Weighted cluster bounds for the site-dependent Hubbard model on the sawtooth chain at n = 1

Spin-½ electrons move on an infinite one-dimensional lattice with sites A and B in each cell. Each cell's bonds, with the far end's cell offset in brackets, are of two types:
  α (base): A–A(1), with t = 1
  β (teeth): A–B, B–A(1), with t = 1.5
Coordination numbers are 4 for A, and 2 for B.

  H = −Σ_bonds t T_ij + Σ_sites U d_i,

with T_ij = Σ_σ (c†_iσ c_jσ + h.c.), n_i = n_i↑ + n_i↓ and d_i = n_i↑ n_i↓. Here U = 0 on A; U = 6 on B. There is n = 1 electron per site, and e is the ground-state energy per site. How well do clusters of 2 to 8 sites, and stars, bound e from below?

Bounds are rounded outwards (lower ones down, upper ones up), and levels are rounded down unless marked “about”. Unless stated otherwise, gaps and percentages come from the printed numbers.

Single bonds. Sharing each site's terms equally among its bonds writes H − μ Σ n_i, with μ = 4, as a sum of two-site operators h.
  α, 1 per cell (1 = A, 2 = A): h = −T_12 − (n_1 + n_2). Its covalent and even ionic singlets form [[−2, −2], [−2, −2]]. With N = 0 to 4 electrons the lowest levels are 0, −2, −4, −4 and −4.
  β, 2 per cell (1 = A, 2 = B): h = −1.5 T_12 + 3 d_2 − n_1 − 2 n_2. Its covalent and two ionic singlets form [[−3, −1.5√2, −1.5√2], [−1.5√2, −2, 0], [−1.5√2, 0, −1]]. The levels are 0, −1.5 − 0.5√10 ≥ −3.0812, −5.3670, −3 − 0.5√13 ≥ −4.8028 and −3.
A cell has ⟨Σ n_i⟩ = 2, so e ≥ [−4 + 2 × (−5.367) + 4 × 2]/2 = −3.3670.

Stars. Give each site its own terms, with μ = 0.8, and half of each of its bonds. Its neighbours then enter through a single orbital 2, with hopping ½√(Σt²).
  A: Σt² = 2 × 1² + 2 × 1.5², so h = −√1.625 T_12 − 0.8 n_1, with lowest levels 0, −0.4 − 0.05√714 ≥ −1.7361, −0.8 − 0.1√714 ≥ −3.4721, −1.2 − 0.05√714 ≥ −2.5361 and −1.6 for N = 0 to 4.
  B: Σt² = 2 × 1.5², so h = −√1.125 T_12 + 6 d_1 − 0.8 n_1, with lowest levels 0, −0.4 − 0.05√514 ≥ −1.5336, −2.1762, −1.0081 and 4.4 for N = 0 to 4.
So e ≥ [−3.4721 − 2.1762 + 0.8 × 2]/2 ≥ −2.0242.

Upper bounds come from trial states. Uncorrelated sites, filled at random so as to minimize just the on-site terms, have energy 0. A Hartree–Fock state (local spins up to 0.11, hardly any net spin) gives e ≤ −1.5100. Matrix-product states of bond dimension 16, 40 and 100 give e ≤ −1.6227, −1.6254 and −1.6256. A gap is the distance from a lower bound to −1.6256, relative to the energy 1.6256 gained over the uncorrelated sites.

Anderson's clusters. Averaging a ground state over the lattice's symmetries keeps its energy and gives equivalent terms equal means. So if a cluster operator h has the same total coefficient, for each type of term, as one cell of H − μ Σ n_i, then 2e − 2μ = ⟨h⟩, which is at least the lowest level λ of h over all sectors of particle number and Sᶻ. Each bound has its own best μ, and a cluster's means refer to a mixture of the lowest states of h with the right density. The table gives the lower bound on e when each total is shared equally, and when the shares are optimized. Sites are named by position, so B1 is site B of cell 1.
row | sites | shape | bonds | largest sector | equal weights | optimized | gap | seconds
(a) | A0 B0 A1 | triangle | 1α 2β | 9 | −1.7552 | −1.7552 | 8.0% | <0.1
(b) | A0 B0 A1 B1 | triangle, one dangling site | 1α 3β | 36 | −1.9407 | −1.7552 | 8.0% | 0.2
(c) | A0 B0 A1 B1 A2 | two triangles | 2α 4β | 100 | −1.7225 | −1.6878 | 3.8% | 0.2
(d) | A0 B0 A1 B1 A2 B2 | two triangles, one dangling site | 2α 5β | 400 | −1.8063 | −1.6876 | 3.8% | 0.9
(e) | A0 B0 A1 B1 A2 B2 A3 | three triangles | 3α 6β | 1225 | −1.7002 | −1.6601 | 2.1% | 1
(f) | A0 B0 A1 B1 A2 B2 A3 B3 | three triangles, one dangling site | 3α 7β | 4900 | −1.7521 | −1.6599 | 2.1% | 35
With equal weights (b), (d) and (f) each lose to some smaller cluster. Optimized, (c) with 5 sites beats every equal-weight row.

Number the sites as listed, from 1. Row (b) has bonds α 13, β 12 23 34. Its optimized weights, at μ = 2, round to
  h = −T_13 − 1.5 T_12 − 1.5 T_23 + 6 d_2 − n_1 − n_3 − 2 n_2.
With 0, 1, 2, … electrons the lowest levels are about 0.00, −4.12, −7.510, −7.510, −7.510, −7.510, −7.510, −6.67, −2.00. The proved minimum gives e ≥ [−7.5103 + 2 × 2]/2 ≥ −1.7552.

Row (c) has bonds α 13 35, β 12 23 34 45. Its optimized weights, at μ = 1.94, round to
  h = −(T_13 + T_35)/2 − 1.21(T_12 + T_45)/2 − 1.79(T_23 + T_34)/2 + 6(d_2 + d_4)/2 − 0.84(n_1 + n_5)/2 − 1.1 n_3 − 1.94(n_2 + n_4)/2.
The levels are about 0.00, −2.68, −5.24, −6.37, −7.253, −7.255, −7.256, −7.01, −6.52, −4.28, −1.76. The proved minimum gives e ≥ [−7.2563 + 1.94 × 2]/2 ≥ −1.6882. A separate certificate, not shown, has less rounded coefficients, and its own minimum over all particle numbers gives −1.6878.

Row (d) has bonds α 13 35, β 12 23 34 45 56. Its optimized weights, at μ = 1.89, round to
  h = −0.52 T_13 − 0.48 T_35 − 0.56 T_12 − 0.85 T_23 − 0.88 T_34 − 0.65 T_45 − 0.06 T_56 + 2.82 d_2 + 3.07 d_4 + 0.11 d_6 − 0.4 n_1 − 1.07 n_3 − 0.42 n_5 − 0.98 n_2 − 0.92 n_4 + 0.01 n_6.
The levels are about 0.00, −2.63, −5.12, −6.25, −7.127, −7.149, −7.155, −7.10, −6.97, −6.73, −6.23, −4.10, −1.56. The proved minimum gives e ≥ [−7.1553 + 1.89 × 2]/2 ≥ −1.6877. A separate certificate with less rounded coefficients gives −1.6876.

Row (e) has bonds α 13 35 57, β 12 23 34 45 56 67. In its certificate, at μ = 1.92, h is the sum over rows of the coefficient times the average of the operators.
operators | equal share | mean at equal shares (uncertified) | optimized coefficient, rounded
T_ij on α bonds, total −1:
  T_13, T_57 | 2/3 | 0.21 | −0.5
  T_35 | 1/3 | 0.41 | −0.5
T_ij on β bonds, total −3:
  T_12, T_67 | 1/3 | 1.22 | −0.55
  T_23, T_56 | 1/3 | 1.08 | −0.95
  T_34, T_45 | 1/3 | 1.16 | −1.5
d_i on B, total 6:
  d_2, d_6 | 2/3 | 0.05 | 2.99
  d_4 | 1/3 | 0.06 | 3.01
n_i on A, total −1.92:
  n_1, n_7 | 1/2 | 1.44 | −0.39
  n_3, n_5 | 1/2 | 1.17 | −1.53
n_i on B, total −1.92:
  n_2, n_6 | 2/3 | 0.68 | −0.95
  n_4 | 1/3 | 0.72 | −0.97
The levels are about 0.00, −2.29, −4.39, −5.39, −6.31, −6.80, −7.160, −7.160, −7.160, −7.06, −6.87, −6.44, −5.26, −4.05, −1.68. The proved minimum gives e ≥ [−7.1603 + 1.92 × 2]/2 ≥ −1.6602. A separate certificate with less rounded coefficients gives −1.6601. Equal weights let ⟨n_1⟩ exceed ⟨n_3⟩ by 0.27, and the optimum brings both to about 1.29.

Reweighting (e) gains 0.0401, or 54% of its gap at equal weights. By the unrounded bounds of separate runs, reweighting only n_i gives 38% of that gain, only T_ij gives 24% and only d_i gives 1%. Reweighting all but n_i gives 35%, all but T_ij gives 38% and all but d_i gives 95%.

The gap 0.0345 of (e) splits among the terms of H by the difference of their uncertified means:
term | coefficient per site | mean in the bound | in the best trial state | part of the gap
T_ij on α bonds | −0.5 | 0.30364 | 0.43318 | −0.0648
T_ij on β bonds | −1.5 | 1.11799 | 1.05876 | 0.0888
d_i on B | 3 | 0.05626 | 0.05971 | 0.0104
These approximate parts add up to 0.0344.

Result: −1.6599 ≤ e ≤ −1.6256, a gap of 2.1%. The lower bound comes from row (f), by a separate certificate that is not shown. The best mean-field energy found, −1.5100, is too high by 0.1156 to 0.1499.